Smearing bounds for an electron gas in three bands

Point charges Z fill space on a rigid background of charge density −3/(4πr_s³), with Coulomb forces, in Hartree units. We bound the ground-state energy per particle, ε, at r_s = 0.5, 2, 10 and 30.

Species | Fixed share | Z | Principal masses | Statistics
A | 0.1 | 1 | 1, 1, 2 | Fermi, two flavours
B | 0.1 | 1 | 4 | Fermi, two flavours
C | 0.8 | 1 | 5, 5, 25 | Fermi, two flavours

Bounds are rounded outwards (lower ones down, upper ones up), and each species' trial energy is rounded up. Gaps come from the printed numbers.

Following Lieb and Narnhofer, smear each charge over a radius R, with a share Q(y) of it within yR. By Newton's theorem that lowers the repulsion, and with the self-energies Z²α/R added the electrostatic energy is positive. Here α = (1 + ∫₀¹Q²/y² dy)/2. The background costs ZβR²/(2r_s³) more, with β = ∫₀¹y² dQ. The best R = r_s∛(Zα/β) bounds the potential energy by −cZ^(5/3)/r_s, where c = (3/2)∛(α²β).

(a) The density ∝ y(1 + 4y)(1 − y³) has Q = (35/57)y⁴ + (112/57)y⁵ − (20/57)y⁷ − (70/57)y⁸, so Q²/y² = (1225/3249)y⁶ + (7840/3249)y⁷ + (12544/3249)y⁸ − (1400/3249)y⁹ − (9380/3249)y¹⁰ − (15680/3249)y¹¹ + (400/3249)y¹² + (2800/3249)y¹³ + (4900/3249)y¹⁴. Then 2α = 1 + 175/3249 + 980/3249 + 12544/29241 − 140/3249 − 9380/35739 − 3920/9747 + 400/42237 + 200/3249 + 980/9747 = 5219840/4181463, and β = 70/171 + 80/57 − 140/513 − 56/57 = 286/513. So ∛(α/β) = 1.038 and c ≤ 0.9017.

(b) The density ∝ (1 + y³)(1 − y³)/y² has Q = (7/6)y − (1/6)y⁷, so Q²/y² = 49/36 − (7/18)y⁶ + (1/36)y¹². Then 2α = 1 + 49/36 − 1/18 + 1/468 = 30/13, and β = 7/18 − 7/54 = 7/27. So ∛(α/β) = 1.645 and c ≤ 1.0523.

(c) The density ∝ y²(1 + 3y)(1 − y⁴) has Q = (9/13)y⁵ + (45/26)y⁶ − (5/13)y⁹ − (27/26)y¹⁰, so Q²/y² = (81/169)y⁸ + (405/169)y⁹ + (2025/676)y¹⁰ − (90/169)y¹² − (36/13)y¹³ − (1215/338)y¹⁴ + (25/169)y¹⁶ + (135/169)y¹⁷ + (729/676)y¹⁸. Then 2α = 1 + 9/169 + 81/338 + 2025/7436 − 90/2197 − 18/91 − 81/338 + 25/2873 + 15/338 + 729/12844 = 65386830/54641587, and β = 45/91 + 135/104 − 45/143 − 45/52 = 4905/8008. So ∛(α/β) = 0.9922 and c ≤ 0.9046.

The uniform ball has α = β = 3/5 and c = 9/10, the best of these. Ideal Fermi seas, with the masses' geometric mean, bound the kinetic energy by (0.1 × 0.18894 + 0.1 × 0.059514 + 0.8 × 0.11137)/r_s² = 0.11394/r_s². From above, fermions take the best of a Fermi sea, a polarized one and a polarized determinant of Gaussians on a bcc lattice. The species are either mixed but independent, or apart in neutral domains, and the table has each one's energy per particle.

r_s | 0.5 | 2 | 10 | 30
ε ≥, (a) | −1.348 | −0.4224 | −0.08904 | −0.02994
ε ≥, (b) | −1.649 | −0.4977 | −0.10410 | −0.03496
ε ≥, (c) | −1.354 | −0.4239 | −0.08933 | −0.03003
ε ≥, uniform balls | −1.345 | −0.4216 | −0.08887 | −0.02988
A mixed | 0.335 (sea) | −0.0579 (sea) | −0.02789 (crystal) | −0.01121 (crystal)
B mixed | −0.187 (sea) | −0.1244 (crystal) | −0.03408 (crystal) | −0.01241 (crystal)
C mixed | −0.359 (sea) | −0.2351 (crystal) | −0.06688 (crystal) | −0.02459 (crystal)
ε ≤, mixed | −0.272 | −0.2063 | −0.05970 | −0.02203
A apart | 2.602 (sea) | −0.0074 (sea) | −0.04658 (crystal) | −0.02151 (crystal)
B apart | 0.189 (sea) | −0.1831 (crystal) | −0.06586 (crystal) | −0.02529 (crystal)
C apart | −0.350 (sea) | −0.2456 (crystal) | −0.07142 (crystal) | −0.02636 (crystal)
ε ≤, apart | −0.0009 | −0.2155 | −0.06838 | −0.02576
best gap/(0.9/r_s) | 60% | 46% | 23% | 14%